A lower bound worked in full for BiH₂⁻, (4e, 4o)

The model geometry is C2v, with these bond lengths in Å: each Bi–H 1.82. Angle: H1–Bi–H2 90°. H is the Coulomb Hamiltonian of 4 electrons in the 4 natural orbitals of a ¹A₁ CASSCF/def2-TZVP (core potential on Bi) solution, with 11 inner orbitals (5 a₁, 1 a₂, 3 b₁, 2 b₂) kept full.

Orbitals (C2v labels; main atomic weights):
1 (a₁): σ(Bi–H); Bi 6p 52%, H 1s 47%
2 (b₂): σ(Bi–H); H 1s 58%, Bi 6p 41%
3 (b₂): σ*(Bi–H); Bi 6p 56%, H 1s 41%
4 (a₁): σ*(Bi–H); H 1s 44%, Bi 6p 43%

With E_pq = Σ_σ a†_pσ a_qσ, and leaving out the constant energy of the nuclei and inner orbitals, H = Σ h_pq E_pq + ½ Σ (pq|rs)(E_pq E_rs − δ_qr E_ps). The integrals below, rounded to whole millihartrees (mEh), define this finite model, whose lower bounds say nothing about the continuum. Those not related to them by permutation symmetry are zero.
h₁₁ = −1097, h₂₂ = −1134, h₃₃ = −684, h₄₄ = −695, h₁₄ = 68, h₂₃ = −86
(11|11) = 332, (22|22) = 356, (33|33) = 339, (44|44) = 373, (11|22) = 333, (11|33) = 317, (11|44) = 343, (22|33) = 335, (22|44) = 349, (33|44) = 337
(12|12) = 102, (13|13) = 58, (14|14) = 68, (23|23) = 74, (24|24) = 71, (34|34) = 93
(11|14) = −33, (11|23) = 49, (12|13) = 66, (12|24) = −74, (12|34) = −91, (13|24) = −61, (13|34) = −66, (14|22) = −55, (14|23) = −60, (14|33) = −43, (14|44) = −47, (22|23) = 52, (23|33) = 34, (23|44) = 63, (24|34) = 75

Enclose its lowest singlet energy E by a trial state and a certificate short enough to check.

Energy bounds are rounded outwards (lower ones down, upper ones up), and floors on eigenvalues and the certificate's constant are rounded down. Gaps come from the printed energies.

The determinant Φ with occupations |2200⟩ has E₀ = 2h₁₁ + 2h₂₂ + (11|11) + (22|22) + 4(11|22) − 2(12|12) = −2646. These orthogonal functions have its spin:
E₃₂²Φ/2, with coupling to Φ (23|23) = 74, lies −2h₂₂ + 2h₃₃ − (22|22) + (33|33) − 4(11|22) + 4(11|33) + 2(12|12) − 2(13|13) = 907 above it
E₃₁E₄₂Φ, with squared norm 4 and coupling to Φ 4(13|24) − 2(14|23) = −124
E₄₁²Φ/2, with coupling to Φ (14|14) = 68
E₄₂²Φ/2, with coupling to Φ (24|24) = 71
E₃₁²Φ/2, with coupling to Φ (13|13) = 58
On Φ and these, H − E₀ has the lower triangle [0; 74, 907; −124, 302, 4042; 68, 0, 302, 971; 71, 93, −62, 102, 1003; 58, 102, −62, 93, 0, 897]. The coefficients 1, −0.08, 0.04, −0.07, −0.05, −0.04 give E ≤ −2646 − 22.5934/1.0218 ≤ −2668.11. Full CI, which is numerically exact, gives E ≤ −2682.788, so the correlation energy E₀ − E is 36.788 mEh.

On 4 electrons, H is a sum over pairs of K = (h + h′)/3 + v, where h and h′ act on the pair's two electrons and v is their repulsion. A singlet has on average 3 singlet and 3 triplet pairs. Each costs at least K's lowest eigenvalue for its spin (the D condition). The normalized pair 11 has 2×(−1097)/3 + 332 = −399.3, and 12 has (−1097 − 1134)/3 + 333 ± 102. Here are K's blocks, as rounded lower triangles, each with a floor on its eigenvalues that was proved by exact elimination.
Singlet 11, 14, 22, 23, 33, 44: [−399.3; −14.6, −186.3; 102.0, −104.7, −400.0; 93.3, −152.0, 33.0, −197.0; 58.0, −93.3, 74.0, 7.5, −117.0; 68.0, −34.4, 71.0, 106.1, 93.0, −90.3] ≥ −533.8
Singlet 12, 13, 24, 34: [−308.7; 86.3, −218.7; −106.3, −151.0, −189.7; −121.0, −86.3, 109.3, −29.7] ≥ −380.6
Triplet 12, 13, 24, 34: [−512.7; −45.7, −334.7; −41.7, −31.0, −331.7; −1.0, −45.7, −40.7, −215.7] ≥ −536.7
Triplet 14, 23: [−322.3; −30.0, −345.0] ≥ −365.8
So E ≥ −3×533.8 − 3×536.7 = −3211.5, a gap of 1437% of the correlation energy.

Holes give the Q condition. The full shell has the Fock elements F₁₁ = −1097 + 332 + 2×333 − 102 + 2×317 − 58 + 2×343 − 68 = 993, F₂₂ = −1134 + 356 + 2×333 − 102 + 2×335 − 74 + 2×349 − 71 = 1009, F₃₃ = −684 + 339 + 2×317 − 58 + 2×335 − 74 + 2×337 − 93 = 1408, F₄₄ = −695 + 373 + 2×343 − 68 + 2×349 − 71 + 2×337 − 93 = 1504, F₁₄ = −68 and F₂₃ = 83, and the energy tr(h + F) = 1304. Its 4 holes have −F for h and the same repulsion, and form 3 singlet and 3 triplet pairs.
Singlet 11, 14, 22, 23, 33, 44: [−330.0; −14.6, −421.3; 102.0, −104.7, −316.7; 93.3, −152.0, 34.4, −396.7; 58.0, −93.3, 74.0, 9.0, −599.7; 68.0, −34.4, 71.0, 106.1, 93.0, −629.7] ≥ −744.8
Singlet 12, 13, 24, 34: [−232.3; 87.3, −425.3; −106.3, −151.0, −417.7; −121.0, −86.3, 110.3, −540.7] ≥ −614.3
Triplet 12, 13, 24, 34: [−436.3; −44.7, −541.3; −41.7, −31.0, −559.7; −1.0, −45.7, −39.7, −726.7] ≥ −750.2
Triplet 14, 23: [−557.3; −30.0, −544.7] ≥ −581.7
So E ≥ 1304 − 3×744.8 − 3×750.2 = −3181.0, a gap of 1354%.

Subtracting squares first does better. Let γ_pq = ⟨E_pq⟩ and Γ_pq,rs = Σ_στ ⟨a†_pσ a†_qτ a_sτ a_rσ⟩ = Γ_qp,sr = Γ_rs,pq in a real state, so that ⟨H⟩ = Σ h_pq γ_pq + ½ Σ (pr|qs) Γ_pq,rs. ‖B‖² is ⟨B†B⟩ summed over any spin components, P†_pq = a†_p↑a†_q↓ + a†_q↑a†_p↓ (one term if p = q), and σ_pq = a†_p σ a_q with Pauli's matrices.
s₁ = ‖P†₁₂ − 0.6P†₂₄ + 0.56P†₁₃ − 0.17P†₃₄‖² = 3.405 − 1.3136γ₁₁ − 1.36γ₂₂ − 0.3425γ₃₃ − 0.3889γ₄₄ + 1.3904γ₁₄ − 1.324γ₂₃ + Γ₁₂,₁₂ + Γ₁₂,₂₁ + 0.3136Γ₁₃,₁₃ + 0.3136Γ₁₃,₃₁ + 0.36Γ₂₄,₂₄ + 0.36Γ₂₄,₄₂ + 0.0289Γ₃₄,₃₄ + 0.0289Γ₃₄,₄₃ + 1.12Γ₁₂,₁₃ − 1.2Γ₁₂,₂₄ + 1.12Γ₁₂,₃₁ − 0.34Γ₁₂,₃₄ − 1.2Γ₁₂,₄₂ − 0.34Γ₁₂,₄₃ − 0.672Γ₁₃,₂₄ − 0.1904Γ₁₃,₃₄ − 0.672Γ₁₃,₄₂ − 0.1904Γ₁₃,₄₃ + 0.204Γ₂₄,₃₄ + 0.204Γ₂₄,₄₃
s₂ = ‖P†₂₂ + 0.9P†₁₁ + 0.16P†₃₃ + 0.15P†₄₄‖² = 1.8581 − 0.81γ₁₁ − γ₂₂ − 0.0256γ₃₃ − 0.0225γ₄₄ + 0.405Γ₁₁,₁₁ + 0.5Γ₂₂,₂₂ + 0.0128Γ₃₃,₃₃ + 0.01125Γ₄₄,₄₄ + 0.9Γ₁₁,₂₂ + 0.144Γ₁₁,₃₃ + 0.135Γ₁₁,₄₄ + 0.16Γ₂₂,₃₃ + 0.15Γ₂₂,₄₄ + 0.024Γ₃₃,₄₄
s₃ = ‖P†₁₄ − 0.93P†₂₂ − 0.93P†₂₃ − 0.08P†₃₃‖² = 4.6011 − γ₁₁ − 1.7298γ₂₂ − 0.8713γ₃₃ − γ₄₄ − 1.8786γ₂₃ + Γ₁₄,₁₄ + Γ₁₄,₄₁ + 0.43245Γ₂₂,₂₂ + 0.8649Γ₂₃,₂₃ + 0.8649Γ₂₃,₃₂ + 0.0032Γ₃₃,₃₃ − 1.86Γ₁₄,₂₂ − 1.86Γ₁₄,₂₃ − 1.86Γ₁₄,₃₂ − 0.16Γ₁₄,₃₃ + 1.7298Γ₂₂,₂₃ + 0.0744Γ₂₂,₃₃ + 0.1488Γ₂₃,₃₃
s₄ = ‖P†₂₃ + 0.92P†₁₁ − 0.75P†₁₄ + 0.07P†₄₄‖² = 3.9763 − 1.4089γ₁₁ − γ₂₂ − γ₃₃ − 0.5674γ₄₄ + 1.485γ₁₄ + 0.4232Γ₁₁,₁₁ + 0.5625Γ₁₄,₁₄ + 0.5625Γ₁₄,₄₁ + Γ₂₃,₂₃ + Γ₂₃,₃₂ + 0.00245Γ₄₄,₄₄ − 1.38Γ₁₁,₁₄ + 1.84Γ₁₁,₂₃ + 0.0644Γ₁₁,₄₄ − 1.5Γ₁₄,₂₃ − 1.5Γ₁₄,₃₂ − 0.105Γ₁₄,₄₄ + 0.14Γ₂₃,₄₄
s₅ = ‖σ₂₃ − 0.79σ₁₄ − 0.13σ₃₂ + 0.12σ₄₁‖² = 0.0432γ₁₁ + 0.0507γ₂₂ + 3γ₃₃ + 1.8723γ₄₄ − 1.277Γ₁₄,₁₄ − 0.6385Γ₁₄,₄₁ − 2.0338Γ₂₃,₂₃ − 1.0169Γ₂₃,₃₂ + 0.5688Γ₁₁,₄₄ − 0.8908Γ₁₂,₃₄ − 0.4454Γ₁₂,₄₃ + 3.2224Γ₁₃,₂₄ + 1.6112Γ₁₃,₄₂ + 0.78Γ₂₂,₃₃
s₆ = ‖P†₁₂ − 0.89P†₁₃ + 0.88P†₂₄ − 0.11P†₃₄‖² = 5.1572 − 1.7921γ₁₁ − 1.7744γ₂₂ − 0.8042γ₃₃ − 0.7865γ₄₄ − 1.9558γ₁₄ + 1.9736γ₂₃ + Γ₁₂,₁₂ + Γ₁₂,₂₁ + 0.7921Γ₁₃,₁₃ + 0.7921Γ₁₃,₃₁ + 0.7744Γ₂₄,₂₄ + 0.7744Γ₂₄,₄₂ + 0.0121Γ₃₄,₃₄ + 0.0121Γ₃₄,₄₃ − 1.78Γ₁₂,₁₃ + 1.76Γ₁₂,₂₄ − 1.78Γ₁₂,₃₁ − 0.22Γ₁₂,₃₄ + 1.76Γ₁₂,₄₂ − 0.22Γ₁₂,₄₃ − 1.5664Γ₁₃,₂₄ + 0.1958Γ₁₃,₃₄ − 1.5664Γ₁₃,₄₂ + 0.1958Γ₁₃,₄₃ − 0.1936Γ₂₄,₃₄ − 0.1936Γ₂₄,₄₃
s₇ = ‖σ₃₄ + 0.97σ₄₃ − 0.55σ₁₂ − 0.53σ₂₁‖² = 0.8427γ₁₁ + 0.9075γ₂₂ + 2.8227γ₃₃ + 3γ₄₄ − 1.1668Γ₁₂,₁₂ − 0.5834Γ₁₂,₂₁ − 3.8818Γ₃₄,₃₄ − 1.9409Γ₃₄,₄₃ − 1.749Γ₁₁,₂₂ + 2.127Γ₁₃,₂₄ + 4.254Γ₁₃,₄₂ + 2.1282Γ₁₄,₂₃ + 4.2564Γ₁₄,₃₂ − 5.82Γ₃₃,₄₄
s₈ = ‖σ₄₄ + 0.45σ₃₃‖² = 0.6075γ₃₃ + 3γ₄₄ − 0.6075Γ₃₃,₃₃ − 0.9Γ₃₄,₃₄ − 1.8Γ₃₄,₄₃ − 3Γ₄₄,₄₄
s₉ = ‖σ₁₂ + 0.97σ₂₁ + 0.55σ₃₄ + 0.54σ₄₃‖² = 2.8227γ₁₁ + 3γ₂₂ + 0.8748γ₃₃ + 0.9075γ₄₄ − 3.8818Γ₁₂,₁₂ − 1.9409Γ₁₂,₂₁ − 1.1882Γ₃₄,₃₄ − 0.5941Γ₃₄,₄₃ − 5.82Γ₁₁,₂₂ − 2.147Γ₁₃,₂₄ − 4.294Γ₁₃,₄₂ − 2.1476Γ₁₄,₂₃ − 4.2952Γ₁₄,₃₂ − 1.782Γ₃₃,₄₄

In ⟨H⟩ − 146s₁ − 161s₂ − 69s₃ − 63s₄ − 4s₅ − 24s₆ − 27.5s₇ − 21.3s₈ − 0.2s₉, these coefficients change:
constant: −3.405×146 − 1.8581×161 − 4.6011×69 − 3.9763×63 − 5.1572×24 ≥ −1488.04
γ₁₁: −1097 + 1.3136×146 + 0.81×161 + 69 + 1.4089×63 − 0.0432×4 + 1.7921×24 − 0.8427×27.5 − 2.8227×0.2 ≈ −597.94
γ₂₂: −1134 + 1.36×146 + 161 + 1.7298×69 + 63 − 0.0507×4 + 1.7744×24 − 0.9075×27.5 − 3×0.2 ≈ −575.26
γ₃₃: −684 + 0.3425×146 + 0.0256×161 + 0.8713×69 + 63 − 3×4 + 0.8042×24 − 2.8227×27.5 − 0.6075×21.3 − 0.8748×0.2 ≈ −590.19
γ₄₄: −695 + 0.3889×146 + 0.0225×161 + 69 + 0.5674×63 − 1.8723×4 + 0.7865×24 − 3×27.5 − 3×21.3 − 0.9075×0.2 ≈ −665.05
γ₁₄: 136 − 1.3904×146 − 1.485×63 + 1.9558×24 ≈ −113.61
γ₂₃: −172 + 1.324×146 + 1.8786×69 − 1.9736×24 ≈ 103.56
Γ₁₁,₁₁: 166 − 0.405×161 − 0.4232×63 ≈ 74.13
Γ₁₂,₁₂: 333 − 146 − 24 + 1.1668×27.5 + 3.8818×0.2 ≈ 195.86
Γ₁₂,₂₁: 102 − 146 − 24 + 0.5834×27.5 + 1.9409×0.2 ≈ −51.57
Γ₁₃,₁₃: 317 − 0.3136×146 − 0.7921×24 ≈ 252.2
Γ₁₃,₃₁: 58 − 0.3136×146 − 0.7921×24 ≈ −6.8
Γ₁₄,₁₄: 343 − 69 − 0.5625×63 + 1.277×4 ≈ 243.67
Γ₁₄,₄₁: 68 − 69 − 0.5625×63 + 0.6385×4 ≈ −33.88
Γ₂₂,₂₂: 178 − 0.5×161 − 0.43245×69 ≈ 67.66
Γ₂₃,₂₃: 335 − 0.8649×69 − 63 + 2.0338×4 ≈ 220.46
Γ₂₃,₃₂: 74 − 0.8649×69 − 63 + 1.0169×4 ≈ −44.61
Γ₂₄,₂₄: 349 − 0.36×146 − 0.7744×24 ≈ 277.85
Γ₂₄,₄₂: 71 − 0.36×146 − 0.7744×24 ≈ −0.15
Γ₃₃,₃₃: 169.5 − 0.0128×161 − 0.0032×69 + 0.6075×21.3 ≈ 180.16
Γ₃₄,₃₄: 337 − 0.0289×146 − 0.0121×24 + 3.8818×27.5 + 0.9×21.3 + 1.1882×0.2 ≈ 458.65
Γ₃₄,₄₃: 93 − 0.0289×146 − 0.0121×24 + 1.9409×27.5 + 1.8×21.3 + 0.5941×0.2 ≈ 180.32
Γ₄₄,₄₄: 186.5 − 0.01125×161 − 0.00245×63 + 3×21.3 ≈ 248.43
Γ₁₁,₁₄: −66 + 1.38×63 = 20.94
Γ₁₁,₂₂: 102 − 0.9×161 + 1.749×27.5 + 5.82×0.2 ≈ 6.36
Γ₁₁,₂₃: 132 − 1.84×63 = 16.08
Γ₁₁,₃₃: 58 − 0.144×161 ≈ 34.82
Γ₁₁,₄₄: 68 − 0.135×161 − 0.0644×63 − 0.5688×4 ≈ 39.93
Γ₁₂,₁₃: 98 − 1.12×146 + 1.78×24 = −22.8
Γ₁₂,₂₄: −148 + 1.2×146 − 1.76×24 = −15.04
Γ₁₂,₃₁: 132 − 1.12×146 + 1.78×24 = 11.2
Γ₁₂,₃₄: −122 + 0.34×146 + 0.8908×4 + 0.22×24 ≈ −63.52
Γ₁₂,₄₂: −110 + 1.2×146 − 1.76×24 = 22.96
Γ₁₂,₄₃: −120 + 0.34×146 + 0.4454×4 + 0.22×24 ≈ −63.3
Γ₁₃,₂₄: −182 + 0.672×146 − 3.2224×4 + 1.5664×24 − 2.127×27.5 + 2.147×0.2 ≈ −117.25
Γ₁₃,₃₄: −132 + 0.1904×146 − 0.1958×24 ≈ −108.9
Γ₁₃,₄₂: −120 + 0.672×146 − 1.6112×4 + 1.5664×24 − 4.254×27.5 + 4.294×0.2 ≈ −106.87
Γ₁₃,₄₃: −86 + 0.1904×146 − 0.1958×24 ≈ −62.9
Γ₁₄,₂₂: −148 + 1.86×69 = −19.66
Γ₁₄,₂₃: −182 + 1.86×69 + 1.5×63 − 2.1282×27.5 + 2.1476×0.2 ≈ −17.26
Γ₁₄,₃₂: −122 + 1.86×69 + 1.5×63 − 4.2564×27.5 + 4.2952×0.2 ≈ −15.35
Γ₁₄,₃₃: −132 + 0.16×69 = −120.96
Γ₁₄,₄₄: −94 + 0.105×63 ≈ −87.39
Γ₂₂,₂₃: 104 − 1.7298×69 ≈ −15.36
Γ₂₂,₃₃: 74 − 0.16×161 − 0.0744×69 − 0.78×4 ≈ 39.99
Γ₂₂,₄₄: 71 − 0.15×161 = 46.85
Γ₂₃,₃₃: 68 − 0.1488×69 ≈ 57.73
Γ₂₃,₄₄: 150 − 0.14×63 = 141.18
Γ₂₄,₃₄: 126 − 0.204×146 + 0.1936×24 ≈ 100.86
Γ₂₄,₄₃: 150 − 0.204×146 + 0.1936×24 ≈ 124.86
Γ₃₃,₄₄: 93 − 0.024×161 + 5.82×27.5 + 1.782×0.2 ≈ 249.54
Sharing each, unrounded, among its equal moments gives new integrals, and a new K.
Singlet 11, 14, 22, 23, 33, 44: [−250.36; −11.97, −211.21; 6.36, −13.90, −248.18; 11.37, −16.30, 13.55, −212.64; 34.82, −85.53, 39.99, 65.23, −33.14; 39.93, −88.57, 46.85, 99.83, 249.54, 53.50] ≥ −256.11
Singlet 12, 13, 24, 34: [−246.77; 11.46, −150.64; −14.98, −112.06, −135.73; −63.41, −104.84, 130.12, 220.56] ≥ −255.96
Triplet 12, 13, 24, 34: [−143.64; 0.26, −137.05; −0.06, −5.19, −135.43; −0.11, −4.06, 5.26, −140.09] ≥ −143.67
Triplet 14, 23: [−143.44; −0.95, −123.42] ≥ −143.49
So E ≥ −1488.04 − 3×256.11 − 3×143.67 = −2687.38, a gap of 12%, and with the short trial state −2687.38 ≤ E ≤ −2668.11.

What each square buys, with the weights optimized afresh each time:
square | E ≥ with those up to it | E ≥ with all but it
s₁ | −2932 | −2985
s₂ | −2801.7 | −2873.9
s₃ | −2763.2 | −2775.7
s₄ | −2720.4 | −2750.2
s₅ | −2707.1 | −2687.6
s₆ | −2706.2 | −2706.4
s₇ | −2693.0 | −2706.1
s₈ | −2686.1 | −2692.0
s₉ | −2685.8 | −2686.1

A semidefinite program over all squares of aa, a†a† and a†a (DQG) certifies −2683.069 (a gap of 0.76%, in 0.03 s). Adding T1 and T2′, the sums of two squares of cubic operators whose three-electron terms cancel, gives −2682.789 (exact but for rounding).